Bosons at fillings 2/3, 2 and 6 of the lowest Landau level, with Yukawa repulsion and a contact force

Spinless bosons on the infinite plane are confined to the lowest Landau level, with ν particles per flux quantum. Lengths are in magnetic lengths. The pair potential is v(r) = 5 exp(−0.6r)/r, with transform v̂(k) = 5 × 2π/√(k² + 0.36). A contact force adds the pseudopotential V₀ = 1. We bound ε, the least interaction energy per particle less the uniform mean field, in this projected model.

Bounds are rounded outwards: lower ones and their terms down, and upper ones (the trial states' energies) up. Gaps and percentages come from the printed numbers.

The guiding centres Rⱼ have a structure factor s = ⟨|Σⱼ exp(ik·Rⱼ)|²⟩/N ≥ 0, averaged over angles and without the mean density's peak. Write x = k² and [f] = ∫s f exp(−x/2) dx. A particle has on average aₘ = 2ν − 2(−1)ᵐ + [Lₘ] ≥ 0 partners of relative angular momentum m, with Laguerre's Lₘ(x). The statistics make aₘ = 0 for odd m. With U = 1 + v̂/(4π), ε = ε₀ + [U]/2, where ε₀ = −½∫U exp(−x/2) dx = −3.058, rounded down. Since s ≥ 0, any W ≤ U has [W] ≤ [U]. A certificate is a W whose moment the constraints bound from below. Interval arithmetic proves each inequality for all x > 0.

ν = 2/3.
W = 2.38L₀ + 0.08L₁ = 2.46 − 0.08x ≤ U

x | 0.5 | 1 | 2 | 4 | 6 | 10 | 15
U | 3.696 | 3.144 | 2.627 | 2.197 | 1.991 | 1.777 | 1.638
W | 2.420 | 2.380 | 2.300 | 2.140 | 1.980 | 1.660 | 1.260

So [W] = 4.6 − 4.92ν + 2.38a₀, and ε ≥ −3.058 + 0.660 = −2.398.

ν = 2.
W = −0.34L₁ + 0.05L₃ = −0.29 + 0.19x + 0.15x²/2 − 0.05x³/6 ≤ U

x | 0.5 | 1 | 2 | 4 | 7.4 | 10 | 15
U | 3.696 | 3.144 | 2.627 | 2.197 | 1.897 | 1.777 | 1.638
W | −0.177 | −0.033 | 0.323 | 1.137 | 1.846 | 0.777 | −8.690

So [W] = 0.58 + 0.58ν, and ε ≥ −3.058 + 0.870 = −2.188.

ν = 6. Use the same certificate.

So [W] = 0.58 + 0.58ν, and ε ≥ −3.058 + 2.030 = −1.028.

From above, a condensate with one vortex in each cell of area 2π has ε = νΣU(G²) exp(−G²/2), over nonzero reciprocal vectors. The triangular lattice's first shells, of six each, have G² = 4π/√3 times 1, 3 and 4, where U = 1.906, 1.531 and 1.461. The table sums all shells, unrounded. Laughlin's 1/p state has aₘ = 0 for m < p, so its energy is at most the largest that the constraints then allow.

State | ν = 2/3 | ν = 2 | ν = 6
triangular vortex lattice | 0.21 | 0.61 | 1.83
square vortex lattice | 0.24 | 0.71 | 2.12
domains of Laughlin's 1/2 and a vortex lattice | −0.15 (lattice at ν = 1) | 1.58 (lattice at ν = 9/4) | –

Optimized lower bounds follow, first from the pair constraints up to a given m, and last with one group of them left out.

Constraints | ν = 2/3 | ν = 2 | ν = 6 | Time
s ≥ 0 alone | −3.06 | −3.06 | −3.06 | –
m ≤ 1 | −2.40 | −3.06 | −3.06 | 0.03 s
m ≤ 3 | −2.40 | −2.17 | −0.98 | 0.03 s
m ≤ 5 | −2.39 | −2.09 | −0.88 | 0.04 s
m ≤ 7 | −2.39 | −2.09 | −0.88 | 0.04 s
m ≤ 11 | −2.39 | −2.07 | −0.86 | 0.05 s
m ≤ 15 | −2.39 | −2.07 | −0.86 | 0.08 s
m ≤ 19 | −2.39 | −2.07 | −0.86 | 0.08 s
m ≤ 19 without the statistics' zeros | −2.40 | −3.06 | −3.06 | –
m ≤ 19 without aₘ ≥ 0 | −2.56 | −2.15 | −0.93 | –

With gaps relative to |ε₀|:
At ν = 2/3, −2.39 ≤ ε ≤ −0.15 (73%).
At ν = 2, −2.07 ≤ ε ≤ 0.61 (88%).
At ν = 6, −0.86 ≤ ε ≤ 1.83 (88%).

The first amplitudes at the relaxations' optima are uncertified, and 0 means under 0.0005.

m | 0 | 2 | 4 | 6
pseudopotential Vₘ | 3.52 | 0.320 | 0.120 | 0.0589
ν = 2/3: aₘ with pair constraints | 0 | 4.84 | 1.55 | 0
ν = 2: aₘ with pair constraints | 3.03 | 13.55 | 0 | 12.36
in the best trial state | 4.64 | 12.26 | 0 | 17.14
ν = 6: aₘ with pair constraints | 12.30 | 38.12 | 0 | 46.07
in the best trial state | 13.92 | 36.79 | 0 | 51.43